Two-electron density-matrix bounds for AlCl₂⁻ with Al–Cl at 3.3 Å, (14e, 10o)

The model geometry is C2v, with these bond lengths in Å: each Al–Cl 2.27. Angle: Cl1–Al–Cl2 99°. From there Al–Cl1 and Al–Cl2 are set to 3.3 Å, the pieces moving rigidly. H is the Coulomb Hamiltonian of 14 electrons in the 10 natural orbitals of a ¹A₁ CASSCF/def2-SVP solution, with 17 inner orbitals (8 a₁, 1 a₂, 2 b₁, 6 b₂) kept full. This finite model is defined by its integrals in double precision, and its lower bounds say nothing about the continuum.

Orbitals (C2v labels; main atomic weights):
1 (a₁): nonbonding; Cl 3p 98%
2 (a₂): nonbonding π; Cl 3p 100%
3 (b₂): nonbonding; Cl 3p 98%
4 (b₁): nonbonding π; Cl 3p 97%
5 (a₁): σ(Al–Cl); Cl 3p 87%, Al 3p 8%
6 (b₂): σ(Al–Cl); Cl 3p 90%, Al 3p 10%
7 (a₁): Al 3s
8 (b₁): Al 3pπ
9 (b₂): Al 3p
10 (a₁): on Al; Al 3p 80%, Cl 3p 9%

The determinant Φ with occupations |2222222000⟩ lies at −1160.6086 hartree. E is H's lowest singlet eigenvalue, in millihartree (mEh) from there, and −E will be called the correlation energy. How closely does each positivity condition bound E, and what does it forbid?

Energy bounds are rounded outwards (lower ones down, upper ones up). The gaps and percentages that follow come from the printed numbers, and are rounded down where marked ≥.

⟨H⟩ is linear in the one- and two-electron density matrices (the moments), so its minimum under conditions that every state obeys is a lower bound, here certified in interval arithmetic. The minimizing moments are called the optimum. With annihilators a, occupations n = a†a and their total N, ⟨B†B⟩ ≥ 0 for any linear combination B of monomials aa (D), a†a† (Q) or a†a (G). For aaa (T1) or a†aa (T2), the three-electron terms cancel in ⟨B†B + BB†⟩ ≥ 0. The moments are spin-invariant, and obey the sum rules ⟨X(N − 14)⟩ = ⟨XS_z⟩ = 0 for X = 1 or a†a. So the 14 electrons form 28 singlet and 63 triplet pairs, and the 6 holes 6 and 9. The 737 distinct moments fill blocks of these sizes.
operators | A₁ | A₂ | B₁ | B₂
D, Q, spin 0 | 20 | 10 | 11 | 14
D, Q, spin 1 | 10 | 10 | 11 | 14
G, spin 0 | 30 | 20 | 22 | 28
G, spin 1 | 30 | 20 | 22 | 28
T1, spin 1/2 | 88 | 77 | 78 | 87
T1, spin 3/2 | 26 | 34 | 30 | 30
T2, spin 1/2 | 268 | 232 | 236 | 264
T2, spin 3/2 | 114 | 111 | 108 | 117

H couples Φ by V = 83 mEh to a function with occupations |2222220200⟩ that lies Δ = 446 above it, so those two alone reach about Δ/2 − √(V² + Δ²/4) = −15. Full CI (1,294 ¹A₁ functions) gives a state Ψ with the leading weights |2222222000⟩ 0.942, |2222220200⟩ 0.025, |2222220020⟩ 0.015, |2222220002⟩ 0.012, |2222112011⟩ 0.0018, |2222022002⟩ 0.00080 and occupations 2.000, 2.000, 2.000, 1.999, 1.995, 1.995, 1.894, 0.052, 0.036, 0.030. Ψ proves E ≤ −35.8548 and is numerically exact, so a lower bound's gap to that is its own slack. Among cheaper upper bounds, CISD (74 functions) gives −35.26, CISDT (308 functions) gives −35.56 and CISDTQ (785 functions) gives −35.8481.

In the ladder, Pauli caps each spin orbital at one electron. An eigenvalue is the least value of a condition's mean square over B with coefficients of norm 1, and the last column has those below −10⁻⁵ of the next two conditions, at each optimum.
conditions | E ≥ | gap | gap over −E | seconds | eigenvalues
D | −13721 | 13685.1452 | 38168% | 0.5 | Q −6.0, G −42
D+Pauli | −11093 | 11057.1452 | 30839% | 0.6 | Q −1.0, G −11
DQ | −50.70 | 14.8452 | 41% | 0.8 | G −0.14, T1 −0.047
DG | −58.2 | 22.3452 | 62% | 0.8 | Q −0.057, T1 −0.042
DQG | −37.624 | 1.7692 | 4.9% | 1.1 | T1 −0.0040, T2 −0.0052
DQG+T1 | −36.513 | 0.6582 | 1.8% | 3.1 | T2 −0.0013
DQG+T2 | −35.8646 | 0.0098 | 0.027% | 20 | –
DQG+T1+T2 | −35.8646 | 0.0098 | 0.027% | 24 | –

D alone lets orbital 6 [σ(Al–Cl)] hold 6.25 electrons, and Pauli closes 19% of the D gap.

The D+Pauli optimum violates Q, for example on orbital 3 [nonbonding]. For B = a†₃↑a†₃↓, B†B = (1−n₃↑)(1−n₃↓) = 1 − n₃↑ − n₃↓ + n₃↑n₃↓ has the rounded mean 0.000 in Ψ, but −0.999 in that optimum. In all, Q closes 99.9% of the D+Pauli gap. Imposing this inequality alone gains next to nothing.

The DQ optimum violates G, for example on orbital 7 [Al 3s]. For B = a†₇↑a₇↓, B†B = (1−n₇↑)n₇↓ = n₇↓ − n₇↑n₇↓ has the rounded mean 0.000 in Ψ, but −0.024 in that optimum. In all, G closes 88% of the DQ gap. Imposing this inequality alone gives E ≥ −46.38, or 33% of the gain from G.

The DG optimum violates Q, for example on orbitals 1, 3 [nonbonding]. Take B₁ = a†₁↑a†₁↓ and B₂ = a†₃↑a†₃↓.
rounded mean of | Ψ | DG
B₁†B₁ = (1−n₁↑)(1−n₁↓) = 1 − n₁↑ − n₁↓ + n₁↑n₁↓ | 0.000 | −0.002
B₂†B₂ = (1−n₃↑)(1−n₃↓) = 1 − n₃↑ − n₃↓ + n₃↑n₃↓ | 0.000 | −0.005
B₁†B₂ = a₁↓a₁↑a†₃↑a†₃↓ = a†₃↑a†₃↓a₁↓a₁↑ | 0.000 | −0.014
The last column's −0.005 for B₂ is already impossible, and the cross term makes it worse. For B = B₁ + B₂, ⟨B†B⟩ = −0.002 − 0.005 − 2×0.014 = −0.035, against 0.000 in Ψ. In all, Q closes 92% of the DG gap. Imposing this 2×2 block alone gains next to nothing. All of Q on these 2 orbitals gives E ≥ −57.4, or 3.9% of the gain from Q.

The DQG optimum violates T1, for example on orbitals 7 [Al 3s], 8 [Al 3pπ], 9 [Al 3p] and 10 [on Al]. Take B₁ = a₁₀↓a₁₀↑a₈↑, B₂ = a₉↓a₉↑a₈↑ and B₃ = a₈↑a₇↓a₇↑ (braces are anticommutators).
rounded mean of | Ψ | DQG
{B₁†, B₁} = n₈↑n₁₀↑n₁₀↓ + (1−n₈↑)(1−n₁₀↑)(1−n₁₀↓) = 1 − n₈↑ − n₁₀↑ − n₁₀↓ + n₈↑n₁₀↑ + n₈↑n₁₀↓ + n₁₀↑n₁₀↓ | 0.9580 | 0.9578
{B₂†, B₂} = n₈↑n₉↑n₉↓ + (1−n₈↑)(1−n₉↑)(1−n₉↓) | 0.9552 | 0.9529
{B₃†, B₃} = n₇↑n₇↓n₈↑ + (1−n₇↑)(1−n₇↓)(1−n₈↑) | 0.0279 | 0.0265
{B₁†, B₂} = [n₈↑ + (1−n₈↑)]a†₁₀↑a†₁₀↓a₉↓a₉↑ = a†₁₀↑a†₁₀↓a₉↓a₉↑ | 0.0143 | 0.0147
{B₁†, B₃} = [n₈↑ + (1−n₈↑)]a†₁₀↑a†₁₀↓a₇↓a₇↑ = a†₁₀↑a†₁₀↓a₇↓a₇↑ | −0.1070 | −0.1107
{B₂†, B₃} = [n₈↑ + (1−n₈↑)]a†₉↑a†₉↓a₇↓a₇↑ = a†₉↑a†₉↓a₇↓a₇↑ | −0.1202 | −0.1271
For B = B₁ + B₂ + 7B₃, the last column gives ⟨B†B + BB†⟩ = 0.9578 + 0.9529 + 49×0.0265 + 2×0.0147 − 14×0.1107 − 14×0.1271 = −0.0906, against 0.1281 in Ψ. In all, T1 closes 63% of the DQG gap. Imposing this 3×3 block alone gives E ≥ −37.388, or 21% of the gain from T1. All of T1 on these 4 orbitals gives E ≥ −37.318, or 28% of that gain.

The DQG optimum violates T2, for example on orbitals 6 [σ(Al–Cl)], 7 [Al 3s] and 9 [Al 3p]. Take B₁ = a†₉↓a₇↑a₆↑ and B₂ = a†₇↓a₉↑a₆↑.
rounded mean of | Ψ | DQG
{B₁†, B₁} = n₆↑n₇↑(1−n₉↓) + (1−n₆↑)(1−n₇↑)n₉↓ = n₉↓ + n₆↑n₇↑ − n₆↑n₉↓ − n₇↑n₉↓ | 0.9435 | 0.9438
{B₂†, B₂} = n₆↑(1−n₇↓)n₉↑ + (1−n₆↑)n₇↓(1−n₉↑) | 0.0159 | 0.0161
{B₁†, B₂} = −[n₆↑ + (1−n₆↑)]a†₇↑a†₇↓a₉↓a₉↑ = −a†₇↑a†₇↓a₉↓a₉↑ | 0.1202 | 0.1271
In the last column the cross term's size exceeds the Cauchy–Schwarz limit √(0.9438×0.0161) = 0.1233. For B = B₁ − 7B₂, ⟨B†B + BB†⟩ = 0.9438 + 49×0.0161 − 14×0.1271 = −0.0467, against 0.0398 in Ψ. In all, T2 closes 99.4% of the DQG gap. Imposing this 2×2 block alone gives E ≥ −37.606, or 1.0% of the gain from T2. All of T2 on these 3 orbitals gives E ≥ −37.590, or 1.9% of that gain.

The DQG+T1 optimum violates T2, for example on orbitals 5 [σ(Al–Cl)] and 7 [Al 3s]. Take B₁ = a†₅↓a₇↑a₅↑ and B₂ = a†₇↓a₇↑a₅↑.
rounded mean of | Ψ | DQG+T1
{B₁†, B₁} = n₅↑(1−n₅↓)n₇↑ + (1−n₅↑)n₅↓(1−n₇↑) = n₅↓ − n₅↑n₅↓ + n₅↑n₇↑ − n₅↓n₇↑ | 0.00127 | 0.00145
{B₂†, B₂} = n₅↑n₇↑(1−n₇↓) + (1−n₅↑)(1−n₇↑)n₇↓ | 0.00026 | 0.00022
{B₁†, B₂} = −[n₅↑n₇↑ − (1−n₅↑)(1−n₇↑)]a†₇↓a₅↓ = (1 − n₅↑ − n₇↑)a†₇↓a₅↓ | −0.00052 | −0.00069
In the last column the cross term's size exceeds the Cauchy–Schwarz limit √(0.00145×0.00022) = 0.00056. For B = B₁ + 2B₂, ⟨B†B + BB†⟩ = 0.00145 + 4×0.00022 − 4×0.00069 = −0.00043, against 0.00023 in Ψ. In all, T2 closes 99% of the DQG+T1 gap. Imposing this 2×2 block alone gains next to nothing. All of T2 on these 2 orbitals gains next to nothing.

The optima's moments, here and above, are uncertified. In this selection, n with no arrow counts both spins.
rounded mean of | Ψ | DQG+T1+T2 | DQG+T1 | DQG | DQ
n₁ | 2.000 | 2.000 | 1.999 | 1.999 | 1.997
n₂ | 2.000 | 2.000 | 1.999 | 1.999 | 1.982
n₃ | 2.000 | 2.000 | 1.999 | 1.999 | 1.994
n₄ | 1.999 | 1.999 | 1.999 | 1.998 | 1.985
n₅ | 1.995 | 1.995 | 1.994 | 1.992 | 1.965
n₆ | 1.995 | 1.995 | 1.994 | 1.992 | 1.963
n₇ | 1.894 | 1.894 | 1.891 | 1.890 | 1.891
n₈ | 0.052 | 0.052 | 0.054 | 0.058 | 0.105
n₉ | 0.036 | 0.036 | 0.038 | 0.040 | 0.081
n₁₀ | 0.030 | 0.030 | 0.031 | 0.033 | 0.036
a†₈↑a†₈↓a₇↓a₇↑ | −0.154 | −0.154 | −0.157 | −0.163 | −0.172
a†₉↑a†₉↓a₇↓a₇↑ | −0.120 | −0.120 | −0.124 | −0.127 | −0.161
a†₁₀↑a†₁₀↓a₇↓a₇↑ | −0.107 | −0.107 | −0.109 | −0.111 | −0.155

So −35.8646 ≤ E ≤ −35.8548. CISD provably holds at least 35.26/37.624 ≥ 93.7% of the correlation energy by DQG, and 35.26/35.8646 ≥ 98.3% by DQG+T1+T2.